Onsager's bound for 31 ions in an anisotropic harmonic trap

31 classical point ions move in three dimensions: 15 of kind A (charge q = 1), 12 of kind B (charge q = 6) and 4 of kind C (charge q = 8). A pair at distance r has the energy qq′/r, and the trap gives each particle q(x² + y² + 4z²)/2. Enclose the lowest energy E₀.

Bounds are rounded outwards (lower ones down, upper ones up), and the balanced spring constants down. Gaps come from the printed bounds.

Onsager's idea is to smear each charge over a ball of radius a. By Newton's theorem that can only lower the repulsions, and it adds the self-energy 3q²/(5a). The result is a charged fluid, whose energy is convex in its density, so it can't lie below the fluid's equilibrium.

The fluid. A uniform ellipsoid with charge Q = 119 cancels the trap if its semi-axes have the product 3Q/6 = 119/2 and its depolarizing factors are 1/6, 1/6 and 2/3. The semi-axes X, Y, Z = 5.87493, 5.87493, 1.7239 balance spring constants of 0.99999, 0.99999, 3.99999, just below the true ones, which keeps the bound valid. Its energy is 0.9Q² R_F(X², Y², Z²) = 12744.9 × 0.22665761 ≈ 2888.729, with Carlson's elliptic integral.

Smearing also raises a particle's trap energy by (3/5)qa². The two costs are least at a³ = (1/2)q, when the ball has the fluid's density, and then total 0.9q²/a. The table uses the unrounded a.
kind | a | cost each | cost in all
A | 0.7937 | 1.13393 | 17.009
B | 1.4422 | 22.46491 | 269.579
C | 1.5874 | 36.28573 | 145.143
Subtracting 431.731 gives E₀ ≥ 2456.99.

The best of 300 numerical descents gives 2456.99 ≤ E₀ ≤ 2463.81. Smearing adds 47.97 to each of its second moments Σqx², which the table compares with the fluid's.
axis | fluid's edge | farthest particle | fluid's moment | crystal's | smeared crystal's
x | 5.87 | 4.32 | 821.5 | 765.7 | 813.7
y | 5.87 | 4.42 | 821.5 | 767.2 | 815.2
z | 1.72 | 1.19 | 70.73 | 27.40 | 75.37

Overlapping balls account for 10.5% of the gap (uncertified, from unrounded values): 8 AA pairs within 1.59, the closest at 1.29 (0.1%); 27 AB pairs within 2.24, the closest at 1.88 (0.6%); 17 AC pairs within 2.38, the closest at 1.88 (1.1%); 13 BB pairs within 2.88, the closest at 2.38 (4.0%); 13 BC pairs within 3.03, the closest at 2.44 (4.7%) and 2 CC pairs within 3.17, the closest at 2.93 (under 0.1%). The rest is the smeared crystal's energy above the fluid's. Relative to the correlation energy, 424.9, by which the crystal undercuts the 2888.729 of the fluid, the gap is 1.6%. Other shapes, each at its best size, do no better:
smearing | lower bound | gap
hollow spheres | 2435.4 | 6.7%
Gaussian clouds | 2442.3 | 5.1%
balls of one radius, 1.435 | 2447.7 | 3.8%

By the virial theorem the trap holds a third of E₀, so in any ground state its energy is between 818.99 and 821.27.